Closed-walk bounds for the Γ-matrix Kitaev model on a bond-depleted simple cubic lattice, K = (3, 1, 3, 3)

Spins 3/2, each with five anticommuting Hermitian matrices Γ that square to 1, sit on an infinite simple cubic lattice with 2/9 of its bonds removed. Its 3D cell has six sites (A1 to A4, B1, B2), and A2(−1,0,0) is A2 shifted by (−1,0,0) cells. Each cell's 14 bonds form four symmetry classes:
class 1, K₁ = 3: A1–A2, A1–A2(−1,0,0), A3–A4, A3–A4(1,0,0) (making chains)
class 2, K₂ = 1: A1–B1(−1,0,1), A2–B1, A3–B2(1,0,0), A4–B2(0,0,1) (making three-site paths)
class 3, K₃ = 3: A1–A4, A1–A4(0,−1,0), A2–A3, A2–A3(0,−1,0) (making chains)
class 4, K₄ = 3: B1–B2, B1–B2(0,−1,0) (making chains)
A site uses a different Γ for each of its bonds in H = Σ K ΓᵢΓⱼ. Bound the ground-state energy per site, e, without assuming a flux sector.

Bounds are rounded outwards (lower ones down, upper ones up). Gaps come from the printed bounds.

Kitaev's mapping turns H into free Majorana fermions with conserved bond signs uᵢⱼ = −uⱼᵢ = ±1. For the best signs, e = −⟨|ε|⟩/2, averaged over the eigenvalues ε of Mᵢⱼ = iKuᵢⱼ. Row sums show |ε| ≤ 13. The moments μₙ = ⟨εⁿ⟩ count closed walks, and odd loops cancel against their reverses. Let w₁, w₂, w₃, w₄, w₅, w₆, w₇ be the mean product of iu around these loops, from −1 (π flux) to 1:
w₁: A1–A2–A3–A4, four squares a cell
w₂: A1–A2–A3–A4–A3(−1,0,0)–A2(−1,0,0), four hexagons a cell
w₃: A1–A4–A3–A2–A3(0,−1,0)–A4(0,−1,0), four hexagons a cell
w₄: A2–A3–A4–A3(−1,0,0)–B2–B1, eight hexagons a cell
w₅: A1–A2–B1–B2–A3(−1,0,0)–A4, four hexagons a cell
w₆: A2–A3–A2(0,1,0)–B1(0,1,0)–B2–B1, four hexagons a cell
w₇: A1–A4–B2(0,0,1)–A3(−1,0,1)–A2(−1,0,1)–B1(−1,0,1), two hexagons a cell
With ΣK² = 37 at A1 and 20 at B1,
  μ₂ = 94/3
  μ₄ = 5462/3 + 432w₁
  μ₆ = 395404/3 + 72576w₁ + 5832w₂ + 5832w₃ + 1296w₄ + 648w₅ + 648w₆ + 36w₇
  μ₈ = 32142542/3 + 9452160w₁ + 1376352w₂ + 1376352w₃ + 259200w₄ + 129600w₅ + 114912w₆ + 7968w₇ + 908064v
where −1 ≤ v ≤ 1 averages the 132 further loops a cell that 8 steps can trace.

Cauchy–Schwarz gives e ≥ −√μ₂/2 ≥ −2.7989. An even polynomial that touches t = |ε| from above at 4 and 8 uses more:
  180224 + 19200t² − 192t⁴ + t⁶ − 110592t = (t − 4)²(t − 8)²(176 + 24t + t²) ≥ 0.
Averaging gives 110592⟨|ε|⟩ ≤ 1692172/3 − 10368w₁ + 5832w₂ + 5832w₃ + 1296w₄ + 648w₅ + 648w₆ + 36w₇, which is at most 1766152/3, at w₁ = −1, w₂ = 1, w₃ = 1, w₄ = 1, w₅ = 1, w₆ = 1 and w₇ = 1. So e ≥ −220769/82944 > −2.6617.

For a trial sector, take u = 1 along each bond as listed, but −1 on A1–A4(0,−1,0), A2–A3(0,−1,0), B1–B2(0,−1,0), A1(0,0,1)–A2(0,0,1), A3(0,0,1)–A4(0,0,1), A1(0,0,1)–A4(0,0,1), A2(0,0,1)–A3(0,0,1) and B1(0,0,1)–B2(0,−1,1), repeated by (1,0,0), (1,0,−2) and (0,1,0). Then w₁ = −1, w₂ = 1, w₃ = 1, w₄ = 1, w₅ = −1, w₆ = 1 and w₇ = −1, and this sector has μ₄ = 4166/3 and μ₆ = 216448/3. Hölder's inequality gives e ≤ −√(μ₂³/μ₄)/2 ≤ −2.3533, and polynomials under |ε| of degree 8 and 32 give −2.5265 and −2.6007. An uncertified band sum is −2.6056.

Any even polynomial above |ε| on [0, 13] bounds e from below once every loop is given its worst flux. A linear program picks one of each degree, and Sturm's theorem checks it. The last two columns describe the uncertified optimum, and like the gap they use the loop relations.
degree | loop types | e ≥ | with loop relations | relative gap to −2.6007 | touches at t | w₁, w₂, w₃, w₄
2 | 0 | −2.7989 | −2.7989 | 7.6% | 5.6 | –
4 | 1 | −2.7442 | −2.7442 | 5.5% | 5.3, 13.0 | −1
6 | 7 | −2.6603 | −2.6530 | 2.0% | 3.8, 7.5 | −1, 1, 1, 1
8 | 29 | −2.6603 | −2.6459 | 1.7% | 3.6, 7.3, 13.0 | −1, 1, 1, 1
10 | 166 | −2.6603 | −2.6276 | 1.0% | 3.0, 6.5, 9.0 | −0.97, 1, 1, 1
Loops of types 1 and 4 merge into one of type 5, whose sign is their product. That relation requires −w₁ + w₄ + w₅ ≤ 1. Without the relations, the optimum at degree 6 has w₁ = −1, w₄ = 1 and w₅ = 1, which makes the left side 3.

The best lower bound is the table's entry for degree 10 with loop relations, from a separate polynomial that isn't printed. So −2.6276 ≤ e ≤ −2.6007. At degree 10 with the loop relations, w₁ ≥ −0.68 would force e ≥ −2.6006, so over 84% of those squares have π flux; and w₂ ≤ 0.5 would force e ≥ −2.6003, so over 75% of those hexagons have zero flux; and w₃ ≤ 0.5 would force e ≥ −2.6005, so over 75% of those hexagons have zero flux. Only w₁, w₂ and w₃ were tested in this way.